A one-dimensional mixture of three Bose gases and one Fermi gas with contact repulsion

Spinless particles fill an infinite line, with ħ = 1, total density 1 and pair potentials λc δ(x − x′). We bound the ground-state energy per particle, E, at λ = 0.02, 0.1, 1 and 2.

Species | Density | Mass | c with A | c with B | c with C | c with D
A (boson) | 0.1 | 1 | 3 | 2 | 2 | 3
B (boson) | 0.4 | 1 | 2 | 2 | 2 | 1
C (boson) | 0.3 | 1.25 | 2 | 2 | 5 | 2
D (fermion) | 0.2 | 4 | 3 | 1 | 2 | –

Bounds on E and e(γ) are rounded outwards (lower ones down, upper ones up). Gaps come from the printed numbers.

A Lieb–Liniger gas of density n, inverse mass μ and coupling g has the energy density μn³e(γ)/2, with γ = g/(μn). Here e rises from γ at weak coupling to π²/3, and is enclosed from its integral equation, at the unrounded γ. The lowest state of any symmetry is bosonic, so this is a lower bound for any set of species that share μ and g. Split H into such pieces, where the μ's of those that hold a species add to at most its 1/mass, and the g's of those that hold a pair to at most its λc. The pieces' energies add to a lower bound. Like fermions never meet, so their coupling counts as ∞.

λ | Piece | n | μ | g | γ | e(γ) ≥ | Energy
0.02 | ABCD | 1 | 0.067 | 0.02 | 0.299 | 0.2350 | 0.007873
0.02 | ABC | 0.8 | 0.43 | 0.02 | 0.0581 | 0.05240 | 0.005768
0.02 | AD | 0.3 | 0.013 | 0.02 | 5.13 | 1.789 | 0.000314
0.02 | CD | 0.5 | 0.03 | 0.02 | 1.33 | 0.7923 | 0.001486
0.02 | C | 0.3 | 0.273 | 0.04 | 0.488 | 0.3588 | 0.001322
0.02 | D | 0.2 | 0.14 | ∞ | ∞ | 3.289 | 0.001842
So E ≥ 0.01860. Unused coupling: AD 0.02.
0.1 | ABCD | 1 | 0.18 | 0.1 | 0.556 | 0.3995 | 0.03596
0.1 | ABC | 0.8 | 0.37 | 0.1 | 0.338 | 0.2618 | 0.02480
0.1 | AD | 0.3 | 0.0062 | 0.026 | 14.0 | 2.530 | 0.00021
0.1 | CD | 0.5 | 0.0638 | 0.1 | 3.13 | 1.386 | 0.00553
0.1 | A | 0.1 | 0.4438 | 0.074 | 1.67 | 0.9286 | 0.00021
0.1 | C | 0.3 | 0.1862 | 0.2 | 3.58 | 1.493 | 0.00375
So E ≥ 0.0704. Unused coupling: AD 0.174.
1 | ABCD | 1 | 0.25 | 1 | 4.00 | 1.584 | 0.1980
1 | ABC | 0.8 | 0.55 | 1 | 2.27 | 1.141 | 0.1607
1 | A | 0.1 | 0.2 | 1 | 50.0 | 3.042 | 0.0003
So E ≥ 0.359. Unused coupling: AD 2, CC 3, CD 1.
2 | ABCD | 1 | 0.25 | 1.74 | 6.96 | 2.037 | 0.2546
2 | ABC | 0.8 | 0.55 | 2.13 | 4.84 | 1.742 | 0.2453
2 | AB | 0.5 | 0.2 | 0.125 | 1.25 | 0.7557 | 0.0094
So E ≥ 0.509. Unused coupling: AA 2.005, AB 0.005, AC 0.13, AD 4.26, BB 0.005, BC 0.13, BD 0.26, CC 6.13, CD 2.26.

From above, a group of species shares one Lieb–Liniger wavefunction, with μ averaged over its particles and g over its pairs. Groups that overlap are independent, and add the mean field λc n n′ for each two of their species. Separate domains divide the line; n is then the density inside one, and its energy is weighted by its share.

λ | Group | Domain (share) | n | μ | g | γ | e(γ) ≤ | Energy
0.02 | AB | 1 (1) | 0.5 | 1 | 0.0408 | 0.0816 | 0.07215 | 0.004509
0.02 | C | 1 (1) | 0.3 | 0.8 | 0.1 | 0.417 | 0.3137 | 0.003388
0.02 | D | 1 (1) | 0.2 | 0.25 | ∞ | ∞ | 3.290 | 0.003290
Mean field adds 0.011200, so E ≤ 0.02239.
0.1 | ABC | 1 (1) | 0.8 | 0.925 | 0.24375 | 0.329 | 0.2562 | 0.06067
0.1 | D | 1 (1) | 0.2 | 0.25 | ∞ | ∞ | 3.290 | 0.00329
Mean field adds 0.02600, so E ≤ 0.0900.
1 | AC | 1 (0.47) | 40/47 | 0.85 | 3.75 | 5.18 | 1.799 | 0.2215
1 | B | 2 (0.53) | 40/53 | 1 | 2 | 2.65 | 1.256 | 0.1431
1 | D | 2 (0.53) | 20/53 | 0.25 | ∞ | ∞ | 3.290 | 0.0117
Mean field adds 0.1509, so E ≤ 0.528.
2 | ABC | 1 (0.82) | 40/41 | 0.925 | 4.875 | 5.40 | 1.833 | 0.6455
2 | D | 2 (0.18) | 10/9 | 0.25 | ∞ | ∞ | 3.290 | 0.1015
So E ≤ 0.747.

Method | λ = 0.02 | λ = 0.1 | λ = 1 | λ = 2
E ≥, pieces of one species (0.03 s per λ) | 0.00968 | 0.0273 | 0.090 | 0.111
E ≥, pieces of up to two species (0.1 s) | 0.01556 | 0.0541 | 0.222 | 0.306
E ≥, pieces of up to three species (0.2 s) | 0.01780 | 0.0664 | 0.317 | 0.448
E ≥, pieces of up to four species (0.2 s) | 0.01860 | 0.0704 | 0.359 | 0.509
E ≤, all independent | 0.02249 | 0.0914 | 0.731 | 1.392
E ≤, one group | 1.29950 | 1.2995 | 1.300 | 1.300
E ≤, all apart | 0.04878 | 0.1448 | 0.584 | 0.776
E ≤, best grouping | 0.02239 | 0.0900 | 0.528 | 0.747
best gap/upper bound | 17% | 22% | 32% | 32%